A conformal image of the disc, of degree 13 and with twofold symmetry

The region is the image of |z| < 1 under f = z + z³/4 + 3z⁵/20 + z⁷/28 + z⁹/36 + z¹¹/44 + z¹³/52. Bound the lowest eigenvalue λ of the continuum −∇² with a hard wall.

Bounds are rounded outwards (lower ones down, upper ones up). Gaps and percentages come from the printed bounds.

Here f′ = 1 + 3z²/4 + 3z⁴/4 + z⁶/4 + z⁸/4 + z¹⁰/4 + z¹²/4. As (1 − z²)f′ = 1 − z²/4 − z⁶/2 − z¹⁴/4 has a positive real part, f is close-to-convex and so one-to-one (Kaplan). Pulled back to the disc, with z = r exp(iθ), the problem is −∇²ψ = λ|f′|²ψ. The area is π(1 + 3/16 + 9/80 + 1/112 + 1/144 + 1/176 + 1/208) ≤ 1.32637π, so with j = 2.4048255…, Faber–Krahn gives λ ≥ j²/1.32637 ≥ 4.360. The trial state 1 − r² gives λ ≤ 1/(1/6 + 3/320 + 3/1120 + 1/8064 + 1/15840 + 1/27456 + 1/43680) ≤ 5.588. The torsion function solves −∇²w₁ = |f′|² term by term:

source | term of w₁ | ∫source×w₁/π
1 | (1 − r²)/4 | 0.1420631
9r⁴/16 | (1 − r⁶)/64 | 0.0139449
9r⁸/16 | 9(1 − r¹⁰)/1600 | 0.0057155
r¹²/16 | (1 − r¹⁴)/3136 | 0.0003454
r¹⁶/16 | (1 − r¹⁸)/5184 | 0.0002172
r²⁰/16 | (1 − r²²)/7744 | 0.0001492
r²⁴/16 | (1 − r²⁶)/10816 | 0.0001089
3r²/2 × cos 2θ | (r² − r⁴)/8 × cos 2θ | 0.0107637
9r⁶/8 × cos 2θ | 3(r² − r⁸)/160 × cos 2θ | 0.0033577
3r¹⁰/8 × cos 2θ | 3(r² − r¹²)/1120 × cos 2θ | 0.0006141
r¹⁴/8 × cos 2θ | (r² − r¹⁶)/2016 × cos 2θ | 0.0001294
r¹⁸/8 × cos 2θ | (r² − r²⁰)/3168 × cos 2θ | 0.0000893
r²²/8 × cos 2θ | (r² − r²⁴)/4576 × cos 2θ | 0.0000653
3r⁴/2 × cos 4θ | 3(r⁴ − r⁶)/40 × cos 4θ | 0.0023436
3r⁸/8 × cos 4θ | (r⁴ − r¹⁰)/224 × cos 4θ | 0.0003197
3r¹²/8 × cos 4θ | (r⁴ − r¹⁴)/480 × cos 4θ | 0.0002015
r¹⁶/8 × cos 4θ | (r⁴ − r¹⁸)/2464 × cos 4θ | 0.0000462
r²⁰/8 × cos 4θ | (r⁴ − r²²)/3744 × cos 4θ | 0.0000338
r⁶/2 × cos 6θ | (r⁶ − r⁸)/56 × cos 6θ | 0.0001484
3r¹⁰/8 × cos 6θ | (r⁶ − r¹²)/288 × cos 6θ | 0.0000711
3r¹⁴/8 × cos 6θ | 3(r⁶ − r¹⁶)/1760 × cos 6θ | 0.0000494
r¹⁸/8 × cos 6θ | (r⁶ − r²⁰)/2912 × cos 6θ | 0.0000121
r⁸/2 × cos 8θ | (r⁸ − r¹⁰)/72 × cos 8θ | 0.0000726
3r¹²/8 × cos 8θ | (r⁸ − r¹⁴)/352 × cos 8θ | 0.0000378
3r¹⁶/8 × cos 8θ | 3(r⁸ − r¹⁸)/2080 × cos 8θ | 0.0000278
r¹⁰/2 × cos 10θ | (r¹⁰ − r¹²)/88 × cos 10θ | 0.0000332
3r¹⁴/8 × cos 10θ | (r¹⁰ − r¹⁶)/416 × cos 10θ | 0.0000182
r¹²/2 × cos 12θ | (r¹² − r¹⁴)/104 × cos 12θ | 0.0000132

The last column adds up to m₁ ≤ 0.18100. The disc with the same torsional rigidity πm₁ has a lower level (Kohler-Jobin), so λ ≥ j²/√(8m₁) ≥ 4.8059. Iterate −∇²wₙ₊₁ = |f′|²wₙ exactly, with mₙ = ∫|f′|²wₙ/π and m₀ = area/π. Then wₙ has the energy m₂ₙ₋₁/m₂ₙ, an upper bound, and the variance m₂ₙ₋₂/m₂ₙ − (m₂ₙ₋₁/m₂ₙ)². From below, Payne–Rayner's (∫ψ)² ≥ (4π/λ)∫ψ² gives λ²ⁿ⁺¹ ≥ 4/m₂ₙ, and Temple can use λ₂ ≥ 8.72, twice Faber–Krahn's bound (Krahn–Szegő).

n | m₂ₙ₋₁ | m₂ₙ | variance | Payne–Rayner | Temple | upper | Temple's gap/upper | time so far
1 | 0.18099239 | 0.032937270 | 10.074 | 4.9521 | 2.371 | 5.496 | 57% | 9 ms
2 | 0.0062092230 | 0.0011796143 | 0.215 | 5.0823 | 5.201 | 5.264 | 1.2% | 60 ms
3 | 0.00022458131 | 4.2785482×10⁻⁵ | 0.0184 | 5.1299 | 5.2437 | 5.2491 | 0.10% | 0.2 s

The best mixtures of the first two, three and four iterates put λ in [5.217, 5.253], [5.24664, 5.24733] and [5.247283, 5.247286]. Against the last upper bound, Faber–Krahn is 17% too low, and Kohler-Jobin 8.4%.